Ground state of 13 particles with the Yukawa repulsion exp(−r)/r on an oblate spheroid

13 identical classical particles lie on the spheroid ρ² + (z/0.25)² = 1 (ρ is the distance from the z axis). Each of the 78 pairs adds v = exp(−r)/r, with r the straight-line distance. Enclose the lowest energy E₀ over all configurations.

Bounds, including the cost of any other n, are rounded outwards (lower ones down, upper ones up). Gaps come from the printed bounds.

The tangent in r² at r = 1.47 gives v ≥ 0.34958 − 0.089393r² (rounded outwards). All points lie in a ball of squared radius 1, so Σ_pairs r² ≤ 169, and E₀ ≥ 12.1. A regular 13-gon at ρ = 1 has the distances 0.479, 0.929, 1.326, 1.646, 1.87, 1.985. Unrounded, they give v = 1.2946, 0.42474, 0.20017, 0.11715, 0.082415, 0.069166, so E₀ ≤ 28.45.

The best of 600 numerical descents (point group C2), with its particles grouped by place on the meridian, and with distances and energies from the unrounded positions:
particles | ρ | z | azimuths φ (°) | nearest r | Σv within
1 | 0.229 | 0.243 | 172 | 0.668 | 0
11 | 1 | −0.004 to 0.004 | 0 33 66 98 130 163 197 229 262 294 327 | 0.56 to 0.57 | 17.92019
1 | 0.229 | −0.243 | 352 | 0.668 | 0
Pairs between rows add 3.94312 (1 with 2), 0.76741 (1 with 3), 3.94312 (2 with 3). The total, verified and rounded up, gives E₀ ≤ 26.5739.

Let K(x, x′) = Σ_m K_m(s, s′) cos m(φ − φ′), s being the place on the meridian. If each K_m is a positive semidefinite form in a few functions of s, then Σ_ij K, with i = j included, is a sum of squares. Subtracting it and sharing the one-body terms among the pairs gives E₀ ≥ 78 min [v − 2K(x, x′) + W(x) + W(x′)] with W = −K(x, x)/12. With functions adapted to the trial configuration above, a semidefinite program picks K at sampled positions, and the minimum is then bounded rigorously on small cells that cover all positions. Its dual, the relaxed optimum, is a pair distribution that no configuration need have. The table gives its (uncertified) particle count and mean z in zones cut midway between the rows above, omitting zones with under 0.01 and merging neighbours whose means nearly coincide. Gaps are relative to 13a|v′(a)| = 20.7, with a = 0.560 the median nearest distance.
functions for m = 0, 1, … | relaxed optimum | lower bound | gap | seconds
3 1 1 1 | 0.01 at 0.23, 12.99 at ≈0 | 21.32 | 25% | 6.1
4 3 1 1 1 | 0.44 at 0.25, 12.04 at ≈0, 0.52 at −0.25 | 23.82 | 13% | 6.4
6 4 3 3 1 1 1 1 | 0.89 at 0.24, 11.22 at ≈0, 0.89 at −0.24 | 26.324 | 1.2% | 9.0
8 7 5 5 3 3 2 1 1 1 1 | 1 at 0.24, 11 at ≈0, 1 at −0.24 | 26.5636 | 0.050% | 7.7
11 9 8 7 6 5 5 4 3 3 2 1 1 1 1 | 1 at 0.24, 11 at ≈0, 1 at −0.24 | 26.5657 | 0.040% | 8.8

A harmonic costs nothing on a thin ring where its own sum vanishes. On the trial's largest row, the unrounded angles give Σ_ij cos m(φ − φ′) = 0, 0.01, 2×10⁻⁹, 3×10⁻⁵, 5×10⁻⁷, 2×10⁻⁷, 0.0002, 5×10⁻⁹, 0.11, 9×10⁻⁹, 120.67, 1×10⁻⁸, 0.23, 8×10⁻⁸ for m = 1 to 14. Most of the best kernel's gap of 0.0082 is lost in passing from sampled positions to whole cells.

The number n of particles with |z| < 0.25 cos(7π/32) ≈ 0.193 is 11 in the trial and 11 in the best kernel's relaxed optimum. Once n is fixed, pairs with two, one or no particles there can have separate minima. For n = 11 a new kernel gives 55 × 0.3411915 + 22 × 0.3422896 + 1 × 0.2723098 ≥ 26.5682. One more kernel is made for n = 0 to 10 together and one for n = 12 to 13 together (42 s in all), and each n takes the best bound from any kernel, the earlier ones included:
n | E, at least
0 to 8 | 28.2084
9 | 27.5681
10 | 26.9693
11 | 26.5682
12 | 26.9068
13 | 27.6904
Every ground state thus has n = 11, and any other n costs at least 0.33 more. In all, 26.5682 ≤ E₀ ≤ 26.5739, a gap of 0.028% against the tangent's 70%.